Ten strictly correlated electrons in a Gaussian dot with a power-law core

In the continuous plane, ten electrons have a density ρ that is the sum of a part ∝ (1 + r²/4)⁻⁵, holding 4, and a part ∝ exp(−r²/9), holding 6. Pairs at distance d repel with w = 1/d − 1/√(d² + 4). V is the least mean repulsion of any plan, a joint distribution of the 10 positions with density ρ.

Bounds on V are rounded outwards (lower ones down, upper ones up), and percentages come from the printed numbers unless stated otherwise.

A first bound uses only ∫r²ρ = 4·(4/3) + 6·9 = 178/3. As Σ_{i<j} d² = 10Σ|r_i|² − |Σr_i|², the mean d² of the 45 pairs is at most (2/9)·(178/3) ≈ 13.2, and since w is falling and convex in d², V is at least 45 times w at that d²: V ≥ 1.53.

Upper bounds. The mean number N(r) within r is 1, 2, … at r = 0.493, 0.750, 1.00, 1.28, 1.63, 2.04, 2.55, 3.16, 4.02. Cut ρ into 2000 thin annuli of equal weight, deal them into 200 equally likely configurations, optimize each one's angles and rotate it at random. Placing electrons at N(r) = t, 1 + t, 2 + t, … for 0 < t < 1 gives V ≤ 5.9744, the zigzag t, 2 − t, 2 + t, 4 − t, 4 + t, … gives 5.8880, and annealing the deal gives 5.8674 (9 s).

Lower bounds. Suppose w ≥ g = u(r) + u(r′) + Σ_{l≤L} K_l(r, r′) cos lθ at all radii and mutual angles θ, where each kernel K_l is positive semidefinite. Summed over all pairs and self-pairs, its term is a sum of squared multipole moments, which average at least those of ρ (zero for l > 0). So V ≥ 9∫ρu + ½∬ρρK₀ − ½Σ∫ρK_l(r, r). A semidefinite program finds g in 18 radial splines, and interval arithmetic checks it everywhere, lowering it slightly where needed. Gaps to the best plan are relative to its repulsion:
L | unknowns | V ≥ | gap | time | g at r = r′ = 1.6
0 | 171 | 3.5104 | 40% | 5 s | 0.0475
1 | 342 | 5.1816 | 12% | 8 s | 0.1060 + 0.0831 cos θ
2 | 513 | 5.7093 | 2.7% | 9 s | 0.1532 + 0.1499 cos θ + 0.0442 cos 2θ
3 | 684 | 5.8374 | 0.51% | 10 s | 0.1846 + 0.1992 cos θ + 0.0772 cos 2θ + 0.0202 cos 3θ
4 | 855 | 5.8468 | 0.35% | 13 s | 0.1930 + 0.2120 cos θ + 0.0875 cos 2θ + 0.0267 cos 3θ + 0.0038 cos 4θ
6 | 1197 | 5.8476 | 0.34% | 17 s | 0.1920 + 0.2108 cos θ + 0.0865 cos 2θ + 0.0261 cos 3θ + 0.0035 cos 4θ + 0.0002 cos 5θ + 0.0001 cos 6θ
8 | 1539 | 5.8498 | 0.30% | 23 s | 0.1922 + 0.2108 cos θ + 0.0857 cos 2θ + 0.0263 cos 3θ + 0.0034 cos 4θ + 0.0004 cos 5θ + 0.0003 cos 6θ + 0.0009 cos 7θ + 0.0001 cos 8θ
12 | 2223 | 5.8499 | 0.30% | 47 s | 0.1922 + 0.2107 cos θ + 0.0856 cos 2θ + 0.0263 cos 3θ + 0.0035 cos 4θ + 0.0003 cos 5θ + 0.0003 cos 6θ + 0.0009 cos 7θ + 0.0001 cos 8θ
Terms of g under 0.00005 in size are left out.

So 5.8499 ≤ V ≤ 5.8674. What follows is uncertified. In the best plan, multipole fluctuations account for 10% of the unrounded gap (l = 0), 16% (l = 1), 6% (l = 2), 5% (l = 3) and 5% (l = 4). The rest is any other l, w − g on the plan's pairs, and discretization.

The bound's derivative approximates the Kantorovich potential v = δV/δρ; a trap −v would balance the repulsion. The last three columns are averages over the best plan, for an electron at r and for the count within r:
r | N(r) | ρ | v − v(5.5) | outward force | distance to nearest neighbour | count's variance
0.21 | 0.20 | 1.4 | 3.24 | 0.81 | 0.96 | 0.16
0.37 | 0.59 | 1.3 | 3.08 | 1.3 | 0.92 | 0.24
0.64 | 1.56 | 0.98 | 2.68 | 1.7 | 0.94 | 0.28
0.89 | 2.56 | 0.71 | 2.26 | 1.7 | 1.0 | 0.41
1.1 | 3.37 | 0.53 | 1.92 | 1.5 | 1.1 | 0.26
1.4 | 4.36 | 0.34 | 1.50 | 1.3 | 1.2 | 0.41
1.8 | 5.44 | 0.21 | 1.06 | 0.92 | 1.5 | 0.39
2.3 | 6.53 | 0.14 | 0.686 | 0.60 | 1.8 | 0.49
2.8 | 7.44 | 0.094 | 0.441 | 0.39 | 2.2 | 0.48
3.5 | 8.45 | 0.056 | 0.232 | 0.22 | 2.7 | 0.25
4.6 | 9.43 | 0.020 | 0.0664 | 0.10 | 3.5 | 0.24
5.5 | 9.79 | 0.0074 | 0 | 0.056 | 4.1 | 0.17

How closely the rounded series for g follow w at r = r′ = 1.6 (rounded and not yet lowered, they can slightly exceed it):
θ | w | L = 1 | L = 2 | L = 4 | L = 12
15° | 1.9047 | 0.1863 | 0.3363 | 0.4943 | 0.4900
30° | 0.7455 | 0.1780 | 0.3051 | 0.4184 | 0.4143
45° | 0.3902 | 0.1648 | 0.2592 | 0.3202 | 0.3196
60° | 0.2346 | 0.1476 | 0.2061 | 0.2267 | 0.2276
75° | 0.1552 | 0.1275 | 0.1537 | 0.1551 | 0.1551
90° | 0.1108 | 0.1060 | 0.1090 | 0.1093 | 0.1099
105° | 0.0845 | 0.0845 | 0.0761 | 0.0831 | 0.0844
120° | 0.0682 | 0.0645 | 0.0562 | 0.0681 | 0.0683
150° | 0.0519 | 0.0340 | 0.0455 | 0.0513 | 0.0515
180° | 0.0475 | 0.0229 | 0.0475 | 0.0456 | 0.0435

Each program's dual is a relaxed pair distribution. In any plan 10 + 2⟨Σ_{i<j} cos lθ⟩ is a mean square, but these distributions need to keep it nonnegative only for l ≤ L:
l | L = 1 | L = 2 | L = 4 | L = 12 | plan
1 | 0.1 | 0.2 | 0.8 | 0.7 | 0.3
2 | −71 | 1.3 | 0.7 | 0.7 | 0.8
3 | 33 | −54 | 2.0 | 2.4 | 2.1
4 | 75 | 46 | 8 | 7 | 4
5 | −22 | 5 | 16 | 17 | 7
6 | −33 | 43 | 23 | 18 | 30

Some of the plan's configurations, as radii and angles from the outermost, with their repulsion before rounding:
4.1 at 0°, 3.7 at 133°, 3.1 at 281°, 2.9 at 208°, 1.4 at 33°, 1.3 at 100°, 1.1 at 325°, 0.94 at 170°, 0.88 at 250°, 0.15 at 47°: repulsion 5.88
4.4 at 0°, 3.8 at 150°, 2.8 at 288°, 2.5 at 219°, 1.7 at 43°, 1.4 at 108°, 1.1 at 338°, 0.87 at 176°, 0.73 at 261°, 0.26 at 59°: repulsion 5.90
4.5 at 0°, 3.8 at 161°, 2.6 at 292°, 2.2 at 226°, 1.8 at 49°, 1.6 at 114°, 1.1 at 346°, 0.83 at 177°, 0.63 at 268°, 0.34 at 66°: repulsion 5.92
5.0 at 0°, 3.4 at 167°, 2.7 at 294°, 2.1 at 53°, 1.9 at 229°, 1.5 at 116°, 1.3 at 351°, 0.71 at 179°, 0.61 at 279°, 0.41 at 60°: repulsion 5.91
5.1 at 0°, 3.4 at 175°, 2.5 at 298°, 2.3 at 57°, 1.8 at 234°, 1.6 at 120°, 1.3 at 356°, 0.70 at 180°, 0.55 at 285°, 0.47 at 66°: repulsion 5.91